Spin-3/2 Ising model on the bcc lattice, with J₁, J₂, J₃ and D

The infinite bcc lattice consists of the integer points (x, y, z) with all three coordinates even or all odd, with metric R² = x² + y² + z². Each site has a doubled spin S = ±1 or ±3, and H = Σ J SᵢSⱼ + Σ D Sᵢ², counting each pair once, with couplings labelled by symmetry class.

class | R² | example | pairs per site
1 | 3 | (0,0,0) to (1,1,1) | 4
2 | 4 | (0,0,0) to (2,0,0) | 3
3 | 8 | (0,0,0) to (2,2,0) | 6

Bound the ground-state energy per site, E₀, for (J₁, J₂, J₃, D) = (−3, 1, 1, 9), (5, 2, 1, 4) and (4, 4, 1, 15).

With spatial averages Q = ⟨S²⟩ and C = ⟨SᵢSⱼ⟩, the energy per site is E = 4J₁C₁ + 3J₂C₂ + 6J₃C₃ + DQ. An inequality that holds in every state of a small cluster can be averaged over all the cluster's symmetry images. That makes it a linear constraint on these moments in any configuration, periodic or not. Below, a, b, c, … are the values on a cluster's sites, in order, and brackets give the classes of their pairs. Each step adds a constraint that the last optimum violates, and minimizes E again. The steps were picked from a wider search, with the final certificate known.

For (−3, 1, 1, 9), E = 9Q − 12C₁ + 3C₂ + 6C₃. Term by term, E ≥ −180 at the moments (Q, C₁, C₂, C₃) = (1, 9, −9, −9).
On the pair a (0,0,0), b (1,1,1) [in class 1], ⟨(b−a)²⟩ = 2Q − 2C₁, so L₁ = Q − C₁ ≥ 0. It was −8 at the last optimum; now linear programming gives E ≥ −108 at (9, 9, −9, −9).
On the triangle a (0,0,0), b (2,2,0), c (1,1,1) [ac, bc in class 1; ab in 3], ⟨(a+b−c)²⟩ = 3Q − 4C₁ + 2C₃ ≥ 1, as the sum is odd, so L₂ = −1 + 3Q − 4C₁ + 2C₃ ≥ 0. It was −28; now E ≥ −24 at (1, 1, −9, 1).
On (0,0,0), (2,0,0), (1,1,1) [ac, bc in 1; ab in 2], (a+b−c)² ≥ 1 gives L₃ = −1 + 3Q − 4C₁ + 2C₂ ≥ 0. It was −20, but (1, −4, −9, −9) still reaches −24.
On (2,0,0), (0,2,0), (0,0,2) [all pairs in class 3], (a+b+c)² ≥ 1 gives L₄ = −1 + 3Q + 6C₃ ≥ 0. It was −52; now E ≥ −10 at (9, 13/3, −13/3, −13/3).
On the sites of L₂, ab − ac − bc ≥ −9 in all 4³ states, so L₅ = 9 − 2C₁ + C₃ ≥ 0. It was −4; now E ≥ −6 at (19/3, 3, −3, −3).
On a (1,1,−1), b (0,0,0), c (2,0,0), d (0,2,0), e (1,1,1) [ab, ac, ad, be, ce, de in 1; ae, bc, bd in 2; cd in 3], ⟨(b+c+d−a−e)²⟩ = 5Q − 12C₁ + 6C₂ + 2C₃ ≥ 1, so L₆ = −1 + 5Q − 12C₁ + 6C₂ + 2C₃ ≥ 0. It was −88/3; now E ≥ 10/3 at (1, 1/3, 1/9, −1/3).
On the centred tetrahedron a (0,0,0), b (2,2,0), c (1,1,1), d (2,0,2), e (0,2,2) [ac, bc, cd, ce in 1; ab, ad, ae, bd, be, de in 3], ⟨(a+b−c+d+e)²⟩ = 5Q − 8C₁ + 12C₃ ≥ 1, so L₇ = −1 + 5Q − 8C₁ + 12C₃ ≥ 0. It was −8/3; now E ≥ 4 at (1, 1/2, 1/3, 0).
The certificate is E − 4 = L₂ + (1/2)L₆ + (1/4)L₇ + (9/4)(−1 + Q), in which no term is negative. From above, a search of periodic cells suggests S = −1 where x − z ≡ 0, 2 mod 8; otherwise S = +1 (4-site cell). Per cell SᵢSⱼ sums to 8 over 16, 4 over 12 and 0 over 24 pairs, which matches the optimum, so E₀ = 4.
Relative to the ordering energy (a uniformly random configuration’s energy minus this one’s), 45 − 4 = 41, the gap went 449%, 273%, 68%, 68%, 34%, 24%, 1.6%, 0, and dropping one constraint reopens it to 3.3% (L₂), 2.4% (L₆) or 1.6% (L₇). For general couplings the multipliers are (−3J₁ − 4J₂ − 3J₃)/2 on L₂, J₂/2 on L₆, (J₁ + J₂ + 3J₃)/4 on L₇ and (13J₁ + 9J₂ + 3J₃ + 4D)/4 on (−1 + Q). Varying D alone, the proof holds for D ≥ 27/4.

For (5, 2, 1, 4), E = 4Q + 20C₁ + 6C₂ + 6C₃. With L₁ to L₇, E ≥ −232 at (1, −9, −9, −1/3).
On the sites of L₂, (a+b+c)² ≥ 1 gives L₈ = −1 + 3Q + 4C₁ + 2C₃ ≥ 0. It was −104/3; now E ≥ −168 at (9, −9, −9, 5).
On the sites of L₃, (a+b+c)² ≥ 1 gives L₉ = −1 + 3Q + 4C₁ + 2C₂ ≥ 0. It was −28; now E ≥ −308/3 at (9, −13/3, −13/3, −13/3).
On the centred tetrahedron a (0,0,0), b (2,2,0), c (1,1,1), d (2,0,2), e (0,2,2), add these lines, whose means follow the arrows:
  9c² → 9Q
  6(ac + bc + cd + ce) → 24C₁
  2(ab + ad + ae + bd + be + de) → 12C₃
Over 4⁵ states the least sum is −27, so L₁₀ = 9 + 3Q + 8C₁ + 4C₃ ≥ 0. It was −16; now E ≥ −260/3 at (9, −7/3, −25/3, −13/3).
On the octahedron a (1,1,−1), b (0,0,0), c (2,0,0), d (0,2,0), e (2,2,0), f (1,1,1), add:
  3(a² + f²) → 6Q
  6(ab + ac + ad + ae + bf + cf + df + ef) → 48C₁
  8af + 4(bc + bd + ce + de) → 24C₂
  4(be + cd) → 8C₃
Over 4⁶ states the least sum is −90, so L₁₁ = 45 + 3Q + 24C₁ + 12C₂ + 4C₃ ≥ 0. It was −304/3; now E ≥ −36 at (9, −9, 9, 9).
The certificate is E + 36 = L₁₀ + (1/2)L₁₁ + (1/2)(9 − Q). Take S = −3 where x ≡ 0 mod 2; otherwise S = +3 (2-site cell). Per cell SᵢSⱼ sums to −72 over 8, 54 over 6 and 108 over 12 pairs, which matches the optimum, so E₀ = −36.
Relative to the ordering energy, 20 + 36 = 56, the gap went 350%, 236%, 119%, 90%, 0, and dropping one constraint reopens it to 29% (L₁₀) or 90% (L₁₁). The simpler choice of S = −3 everywhere has moments (9, 9, 9, 9), so the certificate's nonzero terms are L₁₀ = 144 and L₁₁ = 432, and it lies 144 + (1/2)·432 = 360 above the lower bound.

For (4, 4, 1, 15), E = 15Q + 16C₁ + 12C₂ + 6C₃. With L₁ to L₁₁, E ≥ −1063/153 at (155/51, −82/153, −457/153, −23/17).
On a (0,0,0), b (2,0,0), c (0,2,0), d (2,2,0), e (1,1,3) [ab, ac, bd, cd in 2; ad, bc in 3; ae, be, ce, de in a further class 4, with R² = 11], ⟨(a+b+c+d−e)²⟩ = 5Q + 8C₂ + 4C₃ − 8C₄ ≥ 1, so −1 + 5Q + 8C₂ + 4C₃ − 8C₄ ≥ 0. On a (1,1,−1), b (0,0,0), c (2,0,0), d (0,2,0), e (2,2,0), f (−1,1,1), g (1,1,1) [ab, ac, ad, ae, bf, bg, cg, df, dg, eg in 1; ag, bc, bd, ce, de, fg in 2; af, be, cd in 3; cf, ef in 4], ⟨(a+b+c+d+e+f+g)²⟩ = 7Q + 20C₁ + 12C₂ + 6C₃ + 4C₄ ≥ 1, so −1 + 7Q + 20C₁ + 12C₂ + 6C₃ + 4C₄ ≥ 0. Adding these two with weights 1 and 2 cancels C₄ and leaves L₁₂ = −3 + 19Q + 40C₁ + 32C₂ + 16C₃ ≥ 0. It was −4280/51; now E ≥ 59/7 at (1, −4/7, 1/7, 1/7).
On (−2,0,0), (0,0,0), (2,0,0) [ab, bc in 2; ac in a further class 6, with R² = 16], (a+b+c)² ≥ 1 gives −1 + 3Q + 4C₂ + 2C₆ ≥ 0. On a (1,1,−1), b (0,0,0), c (2,0,0), d (0,2,0), e (2,2,0), f (−1,1,1), g (1,1,1) [ab, ac, ad, ae, bf, bg, cg, df, dg, eg in 1; ag, bc, bd, ce, de, fg in 2; af, be, cd in 3; cf, ef in 4], ⟨(a+b+c+d+e+f+g)²⟩ = 7Q + 20C₁ + 12C₂ + 6C₃ + 4C₄ ≥ 1, so −1 + 7Q + 20C₁ + 12C₂ + 6C₃ + 4C₄ ≥ 0. On a (1,1,−1), b (0,0,0), c (2,0,0), d (0,2,0), e (2,2,0), f (1,1,1), g (1,1,3) [ab, ac, ad, ae, bf, cf, df, ef in 1; af, bc, bd, ce, de, fg in 2; be, cd in 3; bg, cg, dg, eg in 4; ag in 6], ⟨(a+b+c+d+e+f−g)²⟩ = 7Q + 16C₁ + 8C₂ + 4C₃ − 8C₄ − 2C₆ ≥ 1, so −1 + 7Q + 16C₁ + 8C₂ + 4C₃ − 8C₄ − 2C₆ ≥ 0. Adding these three with weights 1, 2 and 1 cancels C₄ and C₆ and leaves −4 + 24Q + 56C₁ + 36C₂ + 16C₃ ≥ 0, or L₁₃ = −1 + 6Q + 14C₁ + 9C₂ + 4C₃ ≥ 0. It was −8/7; now E ≥ 289/33 at (1, −8/33, −1/33, −1/3).
On a (1,1,−1), b (0,0,0), c (2,0,0), d (0,2,0), e (2,2,0), f (−1,1,1), g (1,1,1) [ab, ac, ad, ae, bf, bg, cg, df, dg, eg in 1; ag, bc, bd, ce, de, fg in 2; af, be, cd in 3; cf, ef in 4], ⟨(a+b+c+d+e+f+g)²⟩ = 7Q + 20C₁ + 12C₂ + 6C₃ + 4C₄ ≥ 1, so −1 + 7Q + 20C₁ + 12C₂ + 6C₃ + 4C₄ ≥ 0. On the centred octahedron a (0,0,−2), b (0,−2,0), c (−2,0,0), d (0,0,0), e (2,0,0), f (0,2,0), g (0,0,2) [ad, bd, cd, de, df, dg in 2; ab, ac, ae, af, bc, be, bg, cf, cg, ef, eg, fg in 3; ag, bf, ce in 6], ⟨(a+b+c+d+e+f+g)²⟩ = 7Q + 12C₂ + 24C₃ + 6C₆ ≥ 1, so −1 + 7Q + 12C₂ + 24C₃ + 6C₆ ≥ 0. On a (1,1,−1), b (0,0,0), c (2,0,0), d (0,2,0), e (2,2,0), f (1,1,1), g (1,1,3) [ab, ac, ad, ae, bf, cf, df, ef in 1; af, bc, bd, ce, de, fg in 2; be, cd in 3; bg, cg, dg, eg in 4; ag in 6], ⟨(a+b+c+d+e+f−g)²⟩ = 7Q + 16C₁ + 8C₂ + 4C₃ − 8C₄ − 2C₆ ≥ 1, so −1 + 7Q + 16C₁ + 8C₂ + 4C₃ − 8C₄ − 2C₆ ≥ 0. Adding these three with weights 6, 1 and 3 cancels C₄ and C₆ and leaves −10 + 70Q + 168C₁ + 108C₂ + 72C₃ ≥ 0, or L₁₄ = −5 + 35Q + 84C₁ + 54C₂ + 36C₃ ≥ 0. It was −4; now E ≥ 97/11 at (1, −2/11, −3/11, 0).
The certificate is E − 97/11 = (3/11)L₁₂ + (3/11)L₁₃ + (1/66)L₁₄ + (505/66)(−1 + Q). Take S = −1 where x − z ≡ 0 mod 4; otherwise S = +1 (2-site cell). Per cell SᵢSⱼ sums to 0 over 8, −2 over 6 and −4 over 12 pairs, and the moments are (1, 0, −1/3, −1/3), so 97/11 ≤ E₀ ≤ 9. The gap, (3/11)·(2/3) = 2/11, comes from L₁₃ = 2/3. The search did not close it.
Relative to the ordering energy, 75 − 9 = 66, the gap went 24%, 0.87%, 0.37%, 0.28%, and dropping one constraint widens it to 1.1% (L₁₂), 0.61% (L₁₃) or 0.37% (L₁₄). The simpler choice of S = −3 everywhere has moments (9, 9, 9, 9), so the certificate's nonzero terms are L₁₂ = 960, L₁₃ = 296, L₁₄ = 1876 and −1 + Q = 8, and it lies (3/11)·960 + (3/11)·296 + (1/66)·1876 + (505/66)·8 = 4754/11 above the lower bound.

The searches whose results were kept took 0.6 s.